Is Seidl's plan optimal for four electrons with a softened Coulomb repulsion?

On a continuous line, the unit cells from x = 0 to 8 have constant densities ρ = A 0.95, B 0.8, C 0.6, D 0.5, E 0.4, F 0.3, G 0.25, H 0.2. Pairs at distance d repel with w = 1/√(d² + 1). V is the least mean repulsion of any plan, a joint distribution of the 4 positions with density ρ.

Bounds on V are rounded outwards (lower ones down, upper ones up), and percentages come from the printed numbers. Numbers after “at least” are rounded down, and those after “within” up, as is the constant κ.

With ∫xρ = 11.5 and ∫x²ρ ≈ 51.2333, the mean d² of a pair is at most (2/3)(51.2333 − 132.25/4) ≈ 12.114, which would need a fixed centre of mass. As w is falling and convex in d², V ≥ 1.656.

The running totals of ρ are 0.95, 1.75, 2.35, 2.85, 3.25, 3.55, 3.8, 4. Seidl's plan puts particles where they reach t, t + 1, t + 2 and t + 3, for t uniform in (0, 1), moving linearly through
t | positions | repulsion, at the unrounded positions
0 | 0, 1.06, 2.42, 4.38 | 2.628
0.25 | 0.26, 1.38, 2.83, 5 | 2.488
0.35 | 0.37, 1.5, 3, 5.33 | 2.416
0.55 | 0.58, 1.75, 3.4, 6 | 2.271
0.75 | 0.79, 2, 3.8, 6.8 | 2.122
0.8 | 0.84, 2.08, 3.9, 7 | 2.087
0.85 | 0.89, 2.17, 4, 7.25 | 2.046
0.95 | 1, 2.33, 4.25, 7.75 | 1.959
1 | 1.06, 2.42, 4.38, 8 | 1.923
Integrating over t gives V ≤ 2.29753. The plan would be optimal if w were convex in d, but w is concave below d ≈ 0.707. The tangent at d = 1.28 stays under w down to 0, and using it on that stretch makes w convex and gives V ≥ 2.29581. The two differ because neighbours come within 1.07.

A plan on cell centres becomes a continuous one, with the same distances, when all particles slide together across their cells. This one gives V ≤ 2.378:
probability | cells | d | repulsion, rounded
0.25 | ABCE | 1, 2, 4, 1, 3, 2 | 0.707 + 0.447 + 0.243 + 0.707 + 0.316 + 0.447 = 2.867
0.1 | ABCF | 1, 2, 5, 1, 4, 3 | 0.707 + 0.447 + 0.196 + 0.707 + 0.243 + 0.316 = 2.616
0.2 | ABDF | 1, 3, 5, 2, 4, 2 | 0.707 + 0.316 + 0.196 + 0.447 + 0.243 + 0.447 = 2.356
0.2 | ABDG | 1, 3, 6, 2, 5, 3 | 0.707 + 0.316 + 0.164 + 0.447 + 0.196 + 0.316 = 2.146
0.05 | ACDG | 2, 3, 6, 1, 4, 3 | 0.447 + 0.316 + 0.164 + 0.707 + 0.243 + 0.316 = 2.193
0.05 | ACDH | 2, 3, 7, 1, 5, 4 | 0.447 + 0.316 + 0.141 + 0.707 + 0.196 + 0.243 = 2.050
0.1 | ACEH | 2, 4, 7, 2, 5, 3 | 0.447 + 0.243 + 0.141 + 0.447 + 0.196 + 0.316 = 1.790
0.05 | BCEH | 1, 3, 6, 2, 5, 3 | 0.707 + 0.316 + 0.164 + 0.447 + 0.196 + 0.316 = 2.146

For a lower bound, take any plan and round each coordinate up or down at random, independently and without bias, to a mesh of spacing h. That adds a variance of h²/6 on average, so if w″ ≤ κ the repulsion rises by at most κh²/6 for each pair, or κh² in all. Here w″ peaks at d² = 1.5, and κ = 0.203 suffices. Whatever the plan, each cell's weight goes equally to its ends, giving node occupations m. So for any potential u on the nodes, the rounded plan costs at least the mesh bound, Σmu + min(repulsion − Σu), minimized over all their configurations. For h = 1, with an optimal u rounded:
x = 0, 1, 2, 3, 4, 5, 6, 7, 8: m = 0.475, 0.875, 0.7, 0.55, 0.45, 0.35, 0.275, 0.225, 0.1; u = 0.849, 1.271, 1.345, 1.085, 0.825, 0.574, 0.338, 0.128, 0
Rounded down, Σmu is 3.7475 and the minimum is −1.4233, with particles at 0, 2, 3 and 6.

Finer meshes, with upper bounds from sliding plans across cells of side h (the best of which stands for V in gap/V), give
h | nodes | mesh bound | κh², rounded up | V ≥ | V ≤ | gap/V | time
1 | 9 | 2.324 | 0.203 | 2.121 | 2.378 | 11% | <0.01 s
1/2 | 17 | 2.306 | 0.051 | 2.255 | 2.319 | 2.8% | 0.01 s
1/4 | 33 | 2.2989 | 0.0127 | 2.2862 | 2.3039 | 0.77% | 0.07 s
1/8 | 65 | 2.2975 | 0.0032 | 2.2943 | 2.2992 | 0.21% | 0.7 s
1/16 | 129 | 2.29766 | 0.00080 | 2.29686 | 2.29778 | 0.040% | 8 s

The best of these bounds are 2.29686 ≤ V ≤ 2.29753, so Seidl's plan is within 0.030%, but not proved optimal. Changing the range in w = 1/√(d² + s), and taking the better of the mesh h = 1/8 and the bounds from Seidl's plan:
s | V ≥ | V ≤ | Seidl's plan | which is
0.25 | 2.5464 | 2.5465 | 2.5465 | optimal, as the tangent at d = 0.64 leaves w unchanged at all its distances
2.25 | 2.0359 | 2.0372 | 2.0372 | within 0.064%, but not proved optimal
9 | 1.44982 | 1.45020 | 1.45555 | too high by at least 0.36%